Squares of differential operators for a quartic dispersion

(a) On the line, with p = −i d/dx, let H = p⁴ + px²p + (1/2)p² + (1/2)x². Enclose E₀, the infimum of ⟨H⟩.
(b) As in (a), with H = p⁴ + px²p + (1/2)p² + 2x².

Bounds are rounded outwards (lower ones down, upper ones up). Gaps and percentages come from the rounded numbers as printed.

(a) H is real, so take ψ real. Products are reduced by parts: ∫fψψ′ = −½∫f′ψ², ∫fψ′ψ″ = −½∫f′ψ′² and ∫fψψ″ = ∫(½f″ψ² − fψ′²).

The squares
  ‖ψ″ + (2/5)ψ‖² = ⟨p⁴ − (4/5)p² + 4/25⟩
  ‖xψ′‖² = ⟨px²p⟩
  (13/10)‖ψ′ + (8/13)xψ‖² = ⟨(13/10)p² + (32/65)x² − 4/5⟩
  (1/130)‖xψ‖² = ⟨(1/130)x²⟩
add up to ⟨H − 16/25⟩, so E₀ ≥ 16/25 = 0.64.

Mixing xψ′ into the squares does better:
  ‖ψ″ + xψ′ + (2/3)ψ‖² = ⟨p⁴ + px²p − (7/3)p² − 2/9⟩
  (17/6)‖ψ′ + (7/17)xψ‖² = ⟨(17/6)p² + (49/102)x² − 7/6⟩
  (1/51)‖xψ‖² = ⟨(1/51)x²⟩
These add up to ⟨H − 25/18⟩, so E₀ ≥ 25/18 > 1.388.

The state e^(−x²/4) has ⟨p⁴⟩ = 3/16, ⟨px²p⟩ = 3/4, ⟨p²⟩ = 1/4 and ⟨x²⟩ = 1, so E₀ ≤ 3/16 + 3/4 + 1/8 + 1/2 = 25/16 < 1.563.

So 1.388 ≤ E₀ ≤ 1.563, a gap of 17% of the height above the least value of H's Weyl symbol (1.02). Numerically (uncertified) E₀ ≈ 1.5192. On the same scale the lower bounds 0.640 and 1.388 miss it by 86% and 13%, and the upper by 4.3%.

(b) The squares
  ‖ψ″ + (3/4)ψ‖² = ⟨p⁴ − (3/2)p² + 9/16⟩
  ‖xψ′‖² = ⟨px²p⟩
  2‖ψ′ + xψ‖² = ⟨2p² + 2x² − 2⟩
add up to ⟨H − 23/16⟩, so E₀ ≥ 23/16 > 1.437.

Mixing xψ′ into the squares does better:
  ‖ψ″ + xψ′ + ψ‖² = ⟨p⁴ + px²p − 3p²⟩
  (7/2)‖ψ′ + (26/35)xψ‖² = ⟨(7/2)p² + (338/175)x² − 13/5⟩
  (12/175)‖xψ‖² = ⟨(12/175)x²⟩
These add up to ⟨H − 13/5⟩, so E₀ ≥ 13/5 = 2.6.

The state e^(−3x²/8) has ⟨p⁴⟩ = 27/64, ⟨px²p⟩ = 3/4, ⟨p²⟩ = 3/8 and ⟨x²⟩ = 2/3, so E₀ ≤ 27/64 + 3/4 + 3/16 + 4/3 = 517/192 < 2.693.

So 2.600 ≤ E₀ ≤ 2.693, a gap of 4.3% of the height above the least value of H's Weyl symbol (2.17). Numerically (uncertified) E₀ ≈ 2.6744. On the same scale the lower bounds 1.437 and 2.600 miss it by 57% and 3.4%, and the upper by 0.86%.